The first gap of a non-separable two-dimensional optical lattice, without searching the zone

An atom in the infinite continuum has H = −(∂x² + 0.75∂y²) + V, of period 2π in each coordinate, with

V = −0.6 C₁ − 0.6 C₂ + 0.3 C₃
C₁ = cos x
C₂ = cos y
C₃ = cos x cos y

All quantities are dimensionless, and Eₙ(k) is the nth Bloch level. Bound Δ = min E₂(k) − max E₁(k).

Bounds are rounded outwards (lower ones down, upper ones up). Percentages and bounds on Δ come from the printed numbers.

First compare with separable potentials. For factors in [−1, 1], a product falls short of 1 by at most the sum of their shortfalls, and is at most the mean of their squares. Both bounds are exact at the origin:

−1 + cos x + cos y ≤ C₃ ≤ 1/2 + (1/4) cos 2x + (1/4) cos 2y
V ≥ V₋ = −0.3 − 0.3 cos x − 0.3 cos y
V ≤ V₊ = 0.15 − 0.6 cos x + 0.075 cos 2x − 0.6 cos y + 0.075 cos 2y

Their bands are sums of one-dimensional bands, whose edges are periodic or antiperiodic levels. Leaving out the constants:

axis | V₋: band 1 starts above | V₋: band 2 starts above | V₊: band 1 ends below
x | −0.044 | 0.387 | −0.079
y | −0.057 | 0.320 | −0.150

So E₁ ≤ 0.15 − 0.079 − 0.15 = −0.079 and, exciting along y, E₂ ≥ −0.3 − 0.044 + 0.32 = −0.024. That proves Δ ≥ 0.055.

Next put walls at x, y = ±π. Every Bloch state is allowed by free (Neumann) walls, and every state within hard (Dirichlet) walls obeys any Bloch condition. So at all k, E₂ is at least the second free level N₂, and E₁ at most the first hard level D₁. The box's states separate by parity. Term by term V ≥ −(0.6×1 + 0.6×1 + 0.3×1) = −1.5, and subdividing the cell proves V ≥ v = −0.901.

The factor cosⁿ(x/2) vanishes on the walls, and has ⟨−∂x²⟩ = n²/(8n − 4) and ⟨cos hx⟩ = n!²/[(n − h)!(n + h)!]. The product with n = 1 and 2 has kinetic energy 1/4 + 1/4, and ⟨C₁⟩ = 1/2, ⟨C₂⟩ = 2/3 and ⟨C₃⟩ = 1/3. So D₁ ≤ −0.100, which with the bound from V₋ gives Δ ≥ 0.076.

N₂ is the least of the second all-even free level and the other parities' lowest ones. To see how one is bounded, take the lowest that is odd only in y.

function | kinetic energy t | mean square
f₁ = sin(y/2) | 0.1875 | 1/2
f₂ = cos x sin(y/2) | 1.1875 | 1/4
f₃ = sin(3y/2) | 1.6875 | 1/2
f₄ = cos x sin(3y/2) | 2.6875 | 1/4
f₅ = cos 2x sin(y/2) | 4.1875 | 1/4
f₆ = cos 2x sin(3y/2) | 5.6875 | 1/4

C₁f₁ = f₂
C₂f₁ = −(1/2) f₁ + (1/2) f₃
C₃f₁ = −(1/2) f₂ + (1/2) f₄
Vf₁ = 0.3 f₁ − 0.75 f₂ − 0.3 f₃ + 0.15 f₄
C₁f₂ = (1/2) f₁ + (1/2) f₅
C₂f₂ = −(1/2) f₂ + (1/2) f₄
C₃f₂ = −(1/4) f₁ + (1/4) f₃ − (1/4) f₅ + (1/4) f₆
Vf₂ = −0.375 f₁ + 0.3 f₂ + 0.075 f₃ − 0.3 f₄ − 0.375 f₅ + 0.075 f₆

Orthogonal to f₁ and f₂, H ≥ t + v ≥ 1.6875 − 0.901 = 0.7865. So E = 0.16 is a lower bound if the Schur complement of H − E on f₁ and f₂ is nonnegative. Each other function lowers that by at most the product of its couplings over t + v − E, which leaves 1/2 × [[a, b], [b, c]], with
a = 0.3275 − 0.09/0.6265 − 0.01125/1.6265 ≥ 0.176
c = 0.66375 − 0.005625/0.6265 − 0.045/1.6265 − 0.0703125/3.1265 − 0.0028125/4.6265 ≥ 0.604
|b| = |−0.375 + 0.0225/0.6265 + 0.0225/1.6265| ≤ 0.326
As a > 0 and ac ≥ b², this level is at least 0.16. That is above the −0.024 from V₋.

In large bases of sines and cosines, Ritz's method and a Schur complement, with V ≥ −0.901 on the omitted functions, give:

walls | first function | its energy | lowest level | second level
free | 1 | 0 | [−0.292, −0.291] | [0.651, 0.652]
free | sin(y/2) | 0.4875 | [0.21271, 0.21272] | –
free | sin(x/2) | 0.55 | [0.239, 0.240] | –
free | sin(x/2) sin(y/2) | 1.1125 | [0.930, 0.931] | –
hard | cos(x/2) cos(y/2) | −0.0875 | [−0.13676, −0.13675] | –

So N₂ ≥ 0.21271, from the sin(y/2) level, D₁ ≤ −0.13675, and Δ ≥ 0.34946. Conversely, E₂ ≤ 0.21272 at k = (0, 1/2) and E₁ ≥ −0.13676 at (1/2, 1/2), so Δ ≤ 0.34948. Reflected in the walls, a box's states are Bloch states, and here the walls lose nothing within the precision. Smaller bases, with at least one function for each level, fall short of that upper bound on Δ as follows.

kinetic energy up to | free functions | N₂ ≥ | D₁ ≤ | Δ ≥ | relative shortfall | time
1 | 7 | −0.20 | −0.08 | −0.12 | 134% | 13 ms
2.5 | 13 | 0.2081 | −0.1364 | 0.3445 | 1.4% | 20 ms
5 | 24 | 0.21270 | −0.13666 | 0.34936 | 0.034% | 11 ms
10 | 44 | 0.21271 | −0.13675 | 0.34946 | 0.0057% | 13 ms

Moving one pair of walls to 0 and 2π gives N₂ ≥ −0.195 and D₁ ≤ 0.267 for x; N₂ ≥ −0.242 and D₁ ≤ 0.272 for y. Each of these fails to separate the bands.